A one-dimensional mixture of three Bose gases and two Fermi gases with contact repulsion

Spinless particles fill an infinite line, with ħ = 1, total density 1 and pair potentials λc δ(x − x′). We bound the ground-state energy per particle, E, at λ = 0.05, 0.1, 0.5 and 2.

Species | Density | Mass | c with A | c with B | c with C | c with D | c with E
A (boson) | 0.2 | 1 | 2 | 1 | 0 | 1 | 2
B (boson) | 0.2 | 1 | 1 | 4 | 4 | 1 | 4
C (boson) | 0.1 | 4 | 0 | 4 | 8 | 2 | 3
D (fermion) | 0.3 | 2 | 1 | 1 | 2 | – | 1
E (fermion) | 0.2 | 1 | 2 | 4 | 3 | 1 | –

Bounds on E and e(γ) are rounded outwards (lower ones down, upper ones up). Gaps come from the printed numbers.

A Lieb–Liniger gas of density n, inverse mass μ and coupling g has the energy density μn³e(γ)/2, with γ = g/(μn). Here e rises from γ at weak coupling to π²/3, and is enclosed from its integral equation, at the unrounded γ. The lowest state of any symmetry is bosonic, so this is a lower bound for any set of species that share μ and g. Split H into such pieces, where the μ's of those that hold a species add to at most its 1/mass, and the g's of those that hold a pair to at most its λc. The pieces' energies add to a lower bound. Like fermions never meet, so their coupling counts as ∞.

λ | Piece | n | μ | g | γ | e(γ) ≥ | Energy
0.05 | ABDE | 0.9 | 0.054 | 0.05 | 1.03 | 0.6531 | 0.01285
0.05 | BCE | 0.5 | 0.21 | 0.15 | 1.43 | 0.8327 | 0.01093
0.05 | AE | 0.4 | 0.054 | 0.05 | 2.31 | 1.154 | 0.00199
0.05 | CD | 0.4 | 0.029 | 0.1 | 8.62 | 2.202 | 0.00204
0.05 | C | 0.1 | 0.011 | 0.15 | 136 | 3.195 | 0.00002
0.05 | D | 0.3 | 0.417 | ∞ | ∞ | 3.289 | 0.01852
0.05 | E | 0.2 | 0.682 | ∞ | ∞ | 3.289 | 0.00897
So E ≥ 0.0553. Unused coupling: BC 0.05.
0.1 | ABDE | 0.9 | 0.11 | 0.1 | 1.01 | 0.6440 | 0.02582
0.1 | BCE | 0.5 | 0.216 | 0.3 | 2.78 | 1.292 | 0.01744
0.1 | AE | 0.4 | 0.11 | 0.1 | 2.27 | 1.141 | 0.00402
0.1 | CD | 0.4 | 0.0338 | 0.2 | 14.8 | 2.563 | 0.00277
0.1 | C | 0.1 | 0.0002 | 0.3 | 15000 | 3.288 | 3×10⁻⁷
0.1 | D | 0.3 | 0.3562 | ∞ | ∞ | 3.289 | 0.01582
0.1 | E | 0.2 | 0.564 | ∞ | ∞ | 3.289 | 0.00742
So E ≥ 0.0732. Unused coupling: BC 0.1.
0.5 | ABDE | 0.9 | 0.41 | 0.5 | 1.36 | 0.8016 | 0.1198
0.5 | BCE | 0.5 | 0.236 | 1.05 | 8.90 | 2.226 | 0.0328
0.5 | AE | 0.4 | 0.18 | 0.43 | 5.97 | 1.914 | 0.0110
0.5 | BE | 0.4 | 0.173 | 0.42 | 6.07 | 1.927 | 0.0107
0.5 | CD | 0.4 | 0.014 | 1 | 179 | 3.217 | 0.0014
0.5 | A | 0.2 | 0.41 | 0.07 | 0.854 | 0.5653 | 0.0009
0.5 | B | 0.2 | 0.181 | 0.03 | 0.829 | 0.5523 | 0.0004
0.5 | D | 0.3 | 0.076 | ∞ | ∞ | 3.289 | 0.0034
0.5 | E | 0.2 | 0.001 | ∞ | ∞ | 3.289 | 0.00001
So E ≥ 0.180. Unused coupling: AE 0.07, BC 0.95, BE 0.03, CC 1.95, CE 0.45.
2 | ABDE | 0.9 | 0.5 | 2 | 4.44 | 1.6713 | 0.3046
2 | BCE | 0.5 | 0.25 | 4.2 | 33.6 | 2.9319 | 0.0458
2 | AE | 0.4 | 0.1 | 1.1 | 27.5 | 2.8612 | 0.0092
2 | BE | 0.4 | 0.15 | 1.56 | 26.0 | 2.8393 | 0.0136
2 | A | 0.2 | 0.4 | 0.9 | 11.3 | 2.3919 | 0.0038
2 | B | 0.2 | 0.1 | 0.24 | 12.0 | 2.4347 | 0.0010
So E ≥ 0.378. Unused coupling: AE 0.9, BC 3.8, BE 0.24, CC 11.8, CD 4, CE 1.8.

From above, a group of species shares one Lieb–Liniger wavefunction, with μ averaged over its particles and g over its pairs. Groups that overlap are independent, and add the mean field λc n n′ for each two of their species. Separate domains divide the line; n is then the density inside one, and its energy is weighted by its share.

λ | Group | Domain (share) | n | μ | g | γ | e(γ) ≤ | Energy
0.05 | A | 1 (1) | 0.2 | 1 | 0.1 | 0.500 | 0.3660 | 0.00146
0.05 | BC | 1 (1) | 0.3 | 0.75 | 2/9 | 0.988 | 0.6332 | 0.00641
0.05 | D | 1 (1) | 0.3 | 0.5 | ∞ | ∞ | 3.290 | 0.02221
0.05 | E | 1 (1) | 0.2 | 1 | ∞ | ∞ | 3.290 | 0.01316
Mean field adds 0.02900, so E ≤ 0.0723.
0.1 | A | 1 (1) | 0.2 | 1 | 0.2 | 1.00 | 0.6393 | 0.00256
0.1 | BC | 1 (1) | 0.3 | 0.75 | 4/9 | 1.98 | 1.042 | 0.01055
0.1 | D | 1 (1) | 0.3 | 0.5 | ∞ | ∞ | 3.290 | 0.02221
0.1 | E | 1 (1) | 0.2 | 1 | ∞ | ∞ | 3.290 | 0.01316
Mean field adds 0.05800, so E ≤ 0.1065.
0.5 | A | 1 (0.22) | 10/11 | 1 | 1 | 1.10 | 0.687155 | 0.056790
0.5 | C | 1 (0.22) | 5/11 | 0.25 | 4 | 35.2 | 2.94685 | 0.007611
0.5 | B | 2 (0.78) | 10/39 | 1 | 2 | 7.80 | 2.12693 | 0.013984
0.5 | D | 2 (0.78) | 5/13 | 0.5 | ∞ | ∞ | 3.28987 | 0.036500
0.5 | E | 2 (0.78) | 10/39 | 1 | ∞ | ∞ | 3.28987 | 0.021630
Mean field adds 0.179487, so E ≤ 0.317.
2 | A | 1 (0.23) | 20/23 | 1 | 4 | 4.60 | 1.700 | 0.1285
2 | C | 1 (0.23) | 10/23 | 0.25 | 16 | 147 | 3.203 | 0.0076
2 | B | 2 (0.25) | 0.8 | 1 | 8 | 10.0 | 2.311 | 0.1479
2 | D | 3 (0.52) | 15/26 | 0.5 | ∞ | ∞ | 3.290 | 0.0821
2 | E | 3 (0.52) | 5/13 | 1 | ∞ | ∞ | 3.290 | 0.0487
Mean field adds 0.2308, so E ≤ 0.646.

Method | λ = 0.05 | λ = 0.1 | λ = 0.5 | λ = 2
E ≥, pieces of one species (0.05 s per λ) | 0.0397 | 0.0424 | 0.052 | 0.058
E ≥, pieces of up to two species (0.2 s) | 0.0471 | 0.0579 | 0.119 | 0.181
E ≥, pieces of up to three species (0.3 s) | 0.0535 | 0.0701 | 0.166 | 0.312
E ≥, pieces of up to four species (0.3 s) | 0.0553 | 0.0732 | 0.180 | 0.378
E ≥, pieces of up to five species (0.3 s) | 0.0553 | 0.0732 | 0.180 | 0.378
E ≤, all independent | 0.0728 | 0.1085 | 0.383 | 1.379
E ≤, one group | 1.2749 | 1.2749 | 1.275 | 1.275
E ≤, all apart | 0.3129 | 0.3849 | 0.646 | 0.933
E ≤, best grouping | 0.0723 | 0.1065 | 0.317 | 0.646
best gap/upper bound | 24% | 31% | 43% | 41%